The magnetization curve of a spin-½ Heisenberg strip with four sites and three triangles per cell

Each cell n ∈ ℤ has spins aₙ, bₙ, cₙ and dₙ of length ½ (ħ = 1), and

H = H₀ − h Sᶻ_total, with H₀ = Σₙ [aₙ·bₙ + 0.75 (aₙ·cₙ + bₙ·cₙ) + aₙ·dₙ + bₙ·dₙ + dₙ·aₙ₊₁ + dₙ·bₙ₊₁].

Bound M, the ground state's Sᶻ per cell, for h ≥ 0.

Bounds on energies, M and h are rounded outwards (lower ones down, upper ones up). Widths come from the printed bounds.

Let e(h) be the ground-state energy per cell. At h = 2, the translates of

K = a₂·b₂ + 0.75 a₂·c₂ + 0.75 b₂·c₂ + a₂·d₂ + b₂·d₂ + 0.75 d₁·a₂ + 0.25 d₂·a₃ + d₁·b₂ − 1.75 aᶻ₂ − 0.25 aᶻ₃ − 2 bᶻ₂ − 2 cᶻ₂ − 0.75 dᶻ₁ − 1.25 dᶻ₂

add up to H. The lowest sectors of K begin at −2.757 for total Sᶻ = 0 (20 states), −3.096 for 1 (15), −3.1345 for 2 (6) and −2.375 for 3 (1). So e(2) ≥ −3.135.

Below, L ≤ e comes in the same way from clusters of up to eleven spins, with optimized weights. These are separate certificates, which are not printed, and L(2) = −3.035 improves on the bound from K. A matrix-product state with ⟨H₀⟩ ≤ ε and magnetization m (both rounded safely) gives e ≤ U = ε − hm, rounded up. Reversing all spins shows that M ≥ 0 for h > 0. A ground state at h is a trial state at h′, so (h′ − h)M ≤ U(h) − L(h′), and the best h′ on each side gives the last column. A cluster certificate proves M = 2 for h > 3.183.

h | ε | m | U | L | proved M
0 | −1.7959 | 0 | −1.7959 | −1.848 | within ±0.19
0.25 | −1.7857 | 0.0762 | −1.8047 | −1.857 | 0 to 0.31
0.5 | −1.7395 | 0.1963 | −1.8376 | −1.89 | 0 to 0.48
0.75 | −1.6226 | 0.381 | −1.9083 | −1.956 | 0.10 to 0.70
1 | −1.4024 | 0.6314 | −2.0338 | −2.082 | 0.31 to 0.96
1.25 | −1.052 | 0.9409 | −2.2281 | −2.272 | 0.58 to 1.07
1.5 | −0.9775 | 1 | −2.4775 | −2.513 | 0.82 to 1.12
1.75 | −0.9775 | 1 | −2.7275 | −2.76 | 0.91 to 1.23
2 | −0.6461 | 1.1769 | −2.9999 | −3.035 | 0.97 to 1.37
2.25 | −0.3972 | 1.2943 | −3.3093 | −3.351 | 1.09 to 1.46
2.5 | −0.1349 | 1.4047 | −3.6466 | −3.683 | 1.22 to 1.56
2.75 | 0.1857 | 1.5267 | −4.0127 | −4.035 | 1.32 to 1.70
3 | 0.6517 | 1.6883 | −4.4132 | −4.437 | 1.51 to 1.85
3.25 | 1.625 | 2 | −4.875 | −4.875 | 2

The trial states stay at m ≈ 1 (1/2 of saturation) from h = 1.5 to 1.75, but with U − L up to 0.0355 there, M is held only loosely. The trial state at h = 1.5 has, averaged over n, ⟨aᶻₙ⟩ = 0.327, ⟨bᶻₙ⟩ = 0.327, ⟨cᶻₙ⟩ = 0.462, ⟨dᶻₙ⟩ = −0.117, ⟨aₙ·bₙ⟩ = 0.250, ⟨aₙ·cₙ⟩ = 0.074, ⟨bₙ·cₙ⟩ = 0.074, ⟨aₙ·dₙ⟩ = −0.335, ⟨bₙ·dₙ⟩ = −0.335, ⟨dₙ·aₙ₊₁⟩ = −0.335 and ⟨dₙ·bₙ₊₁⟩ = −0.335.

At h = 1.75, the rows 1.25 and 2 give (−2.272 + 2.7275)/0.5 ≤ M ≤ (−2.7275 + 3.035)/0.25. That interval depends on the cluster (a run of sites in the order a₁, b₁, c₁, d₁, a₂, …) as follows. The row d₁…a₃ beats the −3.135 of K on the same cluster, because K has simple weights in place of the optimal ones.

best of up to three clusters of each length, by the sum of both L | L(1.25) | L(2) | M(1.75) | width, as a part of saturation | time
d₁…d₂ | −2.545 | −3.161 | 0.36 to 1.74 | 69% | 0.06 s
d₁…a₃ | −2.467 | −3.11 | 0.52 to 1.53 | 51% | 0.1 s
b₁…d₂ | −2.465 | −3.11 | 0.52 to 1.53 | 51% | 0.2 s
a₁…d₂ | −2.322 | −3.075 | 0.81 to 1.39 | 29% | 0.2 s
a₁…a₃ | −2.307 | −3.075 | 0.84 to 1.39 | 28% | 0.5 s
a₁…b₃ | −2.278 | −3.068 | 0.89 to 1.37 | 24% | 0.9 s
first table (up to 11 spins) | −2.272 | −3.035 | 0.91 to 1.23 | 16% | 2 s

The rounded table can't prove an exactly flat plateau, but it limits how wide one can be. A state of magnetization M has ⟨H₀⟩ ≥ L + hM for every row of the first table. To be a ground state it must lie at or below every trial energy, which is possible only between the fields listed here for chosen values of M.

M | ⟨H₀⟩ ≥ | lowest h | highest h
0 | −1.848 | 0 | (−1.7395 + 1.848)/0.1963 ≤ 0.56
1 | −1.01 | (−1.01 + 1.4024)/(1 − 0.6314) ≥ 1.06 | (−0.6461 + 1.01)/(1.1769 − 1) ≤ 2.06